Rabi model with a Stark term and a Kerr term: which of two sectors lies lower

A doublet (σz = ±1, σ₊ = σ₋† = |↑⟩⟨↓|) couples to an untruncated oscillator a. In units of a's quantum,
H = a†a + 2.5σz + 0.1σz a†a + 0.5a†²a² + 0.6(a + a†)(σ₊ + σ₋).
E₁ is the lowest energy among the states that H connects to |0,↓⟩ (no quanta), and E₂ the same for |0,↑⟩. Enclose E₂ − E₁.

Bounds are rounded outwards (lower ones down, upper ones up), and pivots are rounded down. Gaps come from the printed numbers.

First sector. aσ₊ annihilates |0,↓⟩, and a†σ₊ and a†σ₋ alternately generate |0,↓⟩, |1,↑⟩, |2,↓⟩, |3,↑⟩, |4,↓⟩, …. In this chain d(n) = ⟨n|H|n⟩ and β(n) = ⟨n−1|H|n⟩², counting sites from 0.
|2j,↓⟩: d(2j) = 2j − 2.5 − 0.1(2j) + 0.5(2j)(2j−1) = 2j² + 0.8j − 2.5, β(2j) = 0.36(2j).
|2j+1,↑⟩: d(2j+1) = (2j+1) + 2.5 + 0.1(2j+1) + 0.5(2j+1)(2j) = 2j² + 3.2j + 3.6, β(2j+1) = 0.36(2j+1).
Thus d = −2.5, 3.6, 0.3, 8.8, 7.1, 18, 17.9, 31.2, … and β = 0, 0.36, 0.72, 1.08, 1.44, 1.8, 2.16, 2.52, ….

Second sector. aσ₋ annihilates |0,↑⟩, and a†σ₋ and a†σ₊ alternately generate |0,↑⟩, |1,↓⟩, |2,↑⟩, |3,↓⟩, |4,↑⟩, ….
|2j,↑⟩: d(2j) = 2j + 2.5 + 0.1(2j) + 0.5(2j)(2j−1) = 2j² + 1.2j + 2.5, β(2j) = 0.36(2j).
|2j+1,↓⟩: d(2j+1) = (2j+1) − 2.5 − 0.1(2j+1) + 0.5(2j+1)(2j) = 2j² + 2.8j − 1.6, β(2j+1) = 0.36(2j+1).
Thus d = 2.5, −1.6, 5.7, 3.2, 12.9, 12, 24.1, 24.8, … and β = 0, 0.36, 0.72, 1.08, 1.44, 1.8, 2.16, 2.52, ….

In the first sector, ψ = (50, −5, 2) has Σψ² = 2529 and Σdψ² = −6250 + 90 + 1.2 = −6158.8, and the links subtract 2(250√0.36 + 10√0.72) ≥ 316.9, so ⟨H⟩ ≤ (−6158.8 − 316.9)/2529 ≤ −2.56. For any weight q > 0, a link can lower the energy by at most qψ(n)² + (β/q)ψ(n−1)², by a completed square. So H ≥ diag R, with R(n) = d(n) − q(n) − β(n+1)/q(n+1) and q(0) = 0. In the second sector, q(2j) = 3.2(2j) and q(2j+1) = 1.6(2j+1) give
R(2j) = 2j² + 1.2j + 2.5 − 3.2(2j) − 0.225 = 2j² − 5.2j + 2.275,
R(2j+1) = 2j² + 2.8j − 1.6 − 1.6(2j+1) − 0.1125 = 2j² − 0.4j − 3.3125.
Beyond site 3, R(n) ≥ R(4) = −0.125 ≥ x = −1.785, so there the pivots of H − x, eliminated inwards by p(n) = d(n) − x − β(n+1)/p(n+1), are at least q(n). From q(4) = 12.8, rounding down:
p(3): 4.985 − 1.44/12.8 → 4.872
p(2): 7.485 − 1.08/4.872 → 7.263
p(1): 0.185 − 0.72/7.263 → 0.085
p(0): 4.285 − 0.36/0.085 → 0.049
All are positive, so E₂ ≥ −1.785 > −2.56 ≥ E₁.

Conversely, for E₂, ψ = (7, −50, 6, −1) has Σψ² = 2586 and Σdψ² = 122.5 − 4000 + 205.2 + 3.2 = −3669.1, and the links subtract 2(350√0.36 + 300√0.72 + 6√1.08) ≥ 941.5, so ⟨H⟩ ≤ (−3669.1 − 941.5)/2586 ≤ −1.782. For E₁, q(2j) = 1.25(2j) and q(2j+1) = 3.2(2j+1) give
R(2j) = 2j² + 0.8j − 2.5 − 1.25(2j) − 0.1125 = 2j² − 1.7j − 2.6125,
R(2j+1) = 2j² + 3.2j + 3.6 − 3.2(2j+1) − 0.288 = 2j² − 3.2j + 0.112.
Beyond site 3, R(n) ≥ R(5) = 1.712 ≥ x = −2.563, and from q(4) = 5:
p(3): 11.363 − 1.44/5 → 11.075
p(2): 2.863 − 1.08/11.075 → 2.765
p(1): 6.163 − 0.72/2.765 → 5.902
p(0): 0.063 − 0.36/5.902 → 0.002
Hence 0.775 ≤ E₂ − E₁ ≤ −1.782 + 2.563 = 0.781.

With more digits, and the two gaps' sum relative to the splitting of about 0.778:
last site kept | E₁ | E₂ | both gaps/splitting | decided | time
1 | [−2.5613, −2.5584] | [−1.80, −1.68] | 0.16 | yes | 6 ms
2 | [−2.56103, −2.56092] | [−1.7833, −1.7803] | 0.0040 | yes | 4 ms
3 | [−2.5610121, −2.5610096] | [−1.783203, −1.783136] | 8.9e-5 | yes | 6 ms
So 0.777806 ≤ E₂ − E₁ ≤ 0.777877 from the last row, against 0.9 without the coupling. The last row's upper states have ⟨a†a⟩ ≈ 0.0122 and ⟨σz⟩ ≈ −0.980, against ⟨a†a⟩ ≈ 0.995 and ⟨σz⟩ ≈ −0.936 (uncertified).

With the couplings scaled by λ:
λ | E₂ − E₁
0.25 | [0.892, 0.893]
0.5 | [0.868, 0.869]
0.75 | [0.830, 0.831]
1 | [0.777, 0.778]
1.25 | [0.713, 0.714]
1.5 | [0.639, 0.640]
2 | [0.469, 0.470]